Magnetization curves of an Ising model on the bcc lattice, with J₁, J₂ and J₄

The infinite bcc lattice consists of the integer points (x, y, z) with all three coordinates even or all odd, with metric R² = x² + y² + z². Each site has a spin σ = ±1, and H = Σ J σᵢσⱼ, counting each pair once, with couplings labelled by symmetry class.

class | R² | example | pairs per site
1 | 3 | (0,0,0) to (1,1,1) | 4
2 | 4 | (0,0,0) to (2,0,0) | 3
4 | 11 | (0,0,0) to (3,1,1) | 12

Bound the least energy per site E₀ at each magnetization M from 0 to 1, for (J₁, J₂, J₄) = (10, 9, 2) and (10, −7, −2).

With spatial averages M = ⟨σ⟩ and C = ⟨σᵢσⱼ⟩, the energy per site is E = 4J₁C₁ + 3J₂C₂ + 12J₄C₄. An inequality that holds in every state of a small cluster can be averaged over all the cluster's symmetry images. That makes it a linear constraint on these moments in any configuration, periodic or not. Below, a, b, c, … are the values on a cluster's sites, in order, and brackets give the classes of their pairs. Coexisting domains of two structures attain the chord between their points (M, E). Kanamori's method proves a chord to be E₀ by writing E minus the chord as a sum of nonnegative terms.

For (10, 9, 2), E = 40C₁ + 27C₂ + 24C₄. A search of periodic cells suggests these structures, with moments (M, C₁, C₂, C₄):
I: σ = −1 only where x ≡ 0 mod 2 (2-site cell, B2 order); (0, −1, 1, −1); E = −37
II: σ = −1 only where x + y + z ≡ 0 mod 4 (4-site cell, D0₃ order); (1/2, 0, 0, 0); E = 0
III: σ = +1 everywhere; (1, 1, 1, 1); E = 91

On the pair a (0,0,0), b (3,1,1) [in class 4], L₁ = ⟨(1−a)(1−b)⟩ = 1 − 2M + C₄ ≥ 0.
On the tetrahedron a (3,1,−1), b (0,0,0), c (0,2,0), d (3,1,1) [ad, bc in class 2; ab, ac, bd, cd in 4], ⟨(a+b+c+d−1)²⟩ = 5 − 8M + 4C₂ + 8C₄ ≥ 1, as the sum is odd, so L₂ = 1 − 2M + C₂ + 2C₄ ≥ 0.
On the tetrahedron a (0,0,0), b (2,0,0), c (1,−1,1), d (1,1,1) [ac, ad, bc, bd in 1; ab, cd in 2], ⟨(a+b+c+d−1)²⟩ = 5 − 8M + 8C₁ + 4C₂ ≥ 1, so L₃ = 1 − 2M + 2C₁ + C₂ ≥ 0.
Chord I–II is exact, as E − (74M − 37) = 10L₁ + 7L₂ + 20L₃ ≥ 0.
On (0,0,0), (2,0,0) [in class 2], L₄ = ⟨(1−a)(1−b)⟩ = 1 − 2M + C₂ ≥ 0.
On (0,0,0), (1,1,1) [in class 1], L₅ = ⟨(1−a)(1−b)⟩ = 1 − 2M + C₁ ≥ 0.
Chord II–III is exact, as E − (182M − 91) = 24L₁ + 27L₄ + 40L₅ ≥ 0.

So in a field, with energy E − hM, M = 0 for 0 < h < 74, M = 1/2 for 74 < h < 182 and M = 1 for h > 182. A linear program at fixed M also bounds E₀, starting from the range that the one-site moment leaves each term alone (Fréchet's inequalities). The table gives its bound at the M of I and II as larger clusters are admitted, and the worst gap there, relative to the 37 by which I beats a random arrangement with the same M, which has E = 0.

M | 0 | 1/2 | gap
each term alone (Fréchet) | −91 | 0 | 146%
plus L on ≤ 4 sites | −37 | 0 | 0

For (10, −7, −2), E = 40C₁ − 21C₂ − 24C₄. The candidates are:
I: M = 0, E = −37
IV: σ = −1 only where z ≡ 0 mod 3 (3-site cell, C11b order); (1/3, −1/3, 5/9, 1/9); E = −83/3
III: M = 1, E = −5

On (−2,0,0), (0,0,0), (1,1,1) [bc in 1; ab in 2; ac in 4], (b+c−a)² ≥ 1 gives L₆ = 1 + C₁ − C₂ − C₄ ≥ 0.
On a (1,1,−1), b (0,0,0), c (2,0,0), d (0,2,0), e (−1,1,1), f (1,1,1), add these lines, whose means follow the arrows:
  −(c + e) − 2(a + b + d + f) → −10M
  ab + ac + ad + be + bf + cf + de + df → 8C₁
  af + bd → 2C₂
  −ce → −C₄
Over 2⁶ states the least sum is −5, so L₇ = 5 − 10M + 8C₁ + 2C₂ − C₄ ≥ 0.
Chord I–IV is exact, as E − (28M − 37) = 9L₅ + 23L₆ + L₇ ≥ 0.
On a (0,0,0), b (2,0,0), c (0,2,0), d (2,2,0), e (−1,1,1), f (1,1,1), g (1,1,3), add:
  2g − (a + c) − 2(b + d) − 4f → −8M
  4(bf + df) + ae + af + ce + cf → 12C₁
  2bd − 2ef − 4fg → −4C₂
  −(ag + cg) − 2(be + bg + de + dg) → −10C₄
Over 2⁷ states the least sum is −10, so L₈ = 5 − 4M + 6C₁ − 2C₂ − 5C₄ ≥ 0.
Chord IV–III is exact, as E − (34M − 39) = 15L₅ + 19L₆ + L₈ ≥ 0.
So M = 0 for 0 < h < 28, M = 1/3 for 28 < h < 34 and M = 1 for h > 34. At M = 0 the linear program's bound, with Fréchet's inequalities always kept, drops from −37 to −781/17 without L₆. No other single L matters there.

The searches whose results were kept took 0.2 s, with candidate clusters and inequalities already listed.